Counting the levels of PO²²⁺ under −200/9 at R = 0.3

An electron in ℝ³ has H = −½Δ − 15/r_A − 8/r_B in atomic units, with A and B fixed 0.3 apart. How many states, not counting spin, lie below E = −200/9?

Intervals for energies are rounded outwards (lower ends down, upper ends up). The percentage comes from the printed numbers.

The united atom, of charge 23, has n < 69/20 there, or 1 + 4 + 9 = 14 states. The classical phase space holds 12.8. None of this is a proof.

With ξ = (r_A+r_B)/0.3, η = (r_B−r_A)/0.3 and axial angular momentum ±m, 2r_Ar_B(H + 200/9) splits into
X = −∂(ξ²−1)∂ + m²/(ξ²−1) + (ξ²−1) − 6.9ξ and Y = −∂(1−η²)∂ + m²/(1−η²) + (1−η²) − 2.1η.
Its positive prefactor keeps the number of negative directions, so each pair of eigenvalues with αᵢ + βⱼ < 0 is one level under −200/9, whose united-atom name has l = j+m and n = i+l+1. On Laguerre and Legendre series X and Y are diagonal plus squares. Dropping all squares gives αᵢ ≥ 2(2i+m+1) − m²/4 − 15.3525 and βⱼ ≥ l(l+1) − 2.1. Keeping the squares among the first N and L coefficients raises these floors, and setting the other coefficients to zero gives ceilings. That brackets the number of levels at each m:
N | L | m=0 | m=1 | m=2 | m≥3 | states | time
0 | 0 | 0–12 | 0–6 | 0–3 | 0 | 0–30 | 1 ms
2 | 3 | 5–11 | 3–4 | 1 | 0 | 13–21 | 10 ms
3 | 5 | 5–6 | 3 | 1 | 0 | 13–14 | 10 ms
4 | 7 | 5 | 3 | 1 | 0 | 13 | 10 ms

Here are the eigenvalues, each certified to a unit in its last place, and the last β with which each α has a negative sum. All of them grow with m, so the first empty m ends the list.
m = 0: α = −9.75, −5.34, 0.12, …; β = −0.05, 2.82, 6.58, 12.54, …. −9.75 pairs up to 6.58 (1sσ to 3dσ); −5.34 pairs up to 2.82 (2sσ, 3pσ).
m = 1: α = −9.4, −3.6, 3.2, …; β = 2.6, 6.6, 12.6, …. −9.4 pairs up to 6.6 (2pπ, 3dπ); −3.6 pairs up to 2.6 (3pπ).
m = 2: α = −8.8, −1.9, …; β = 6.7, 12.7, …. −8.8 pairs up to 6.7 (3dδ).
m = 3: α = −8.0, …; β = 12.8, …. No sum is negative.
That makes exactly 5 + 2×(3 + 1) = 13 states.

Compared with the united atom, 3sσ has risen above −200/9. The last level in is 3pπ, in [−24.62, −24.61], and the first out is 3sσ, in [−22.10, −22.09]. Phase space was 1.5% too low.

At R = 0.6, X's last terms become 4(ξ²−1) − 13.8ξ, and Y's 4(1−η²) − 4.2η.
m = 0: α = −13.3, −7.0, 2.7, …; β = −0.2, 5.2, 8.3, 14.2, …. −13.3 pairs up to 8.3 (1sσ to 3dσ); −7.0 pairs up to 5.2 (2sσ, 3pσ).
m = 1: α = −11.6, −3.0, …; β = 4.0, 8.7, 14.3, …. −11.6 pairs up to 8.7 (2pπ, 3dπ).
m = 2: α = −9.5, 0.8, …; β = 8.9, 14.7, …. −9.5 pairs up to 8.9 (3dδ).
m = 3: α = −7.1, …; β = 15.3, …. No sum is negative.
That makes exactly 5 + 2×(2 + 1) = 11 states. From R = 0.3, the list loses 3pπ.

At R = 1.2, X's last terms become 16(ξ²−1) − 27.6ξ, and Y's 16(1−η²) − 8.4η.
m = 0: α = −22.5, −9.0, 8.5, …; β = −0.4, 13.1, 14.2, 21.5, 28.7, …. −22.5 pairs up to 21.5 (1sσ to 4fσ); −9.0 pairs up to −0.4 (2sσ).
m = 1: α = −17.0, −1.1, …; β = 7.7, 17.7, …. −17.0 pairs up to 7.7 (2pπ).
m = 2: α = −11.1, …; β = 15.8, …. No sum is negative.
That makes exactly 5 + 2×(1) = 7 states. From R = 0.3, the list gains 4fσ but loses 3dδ, 3dπ, 3pπ and 3pσ.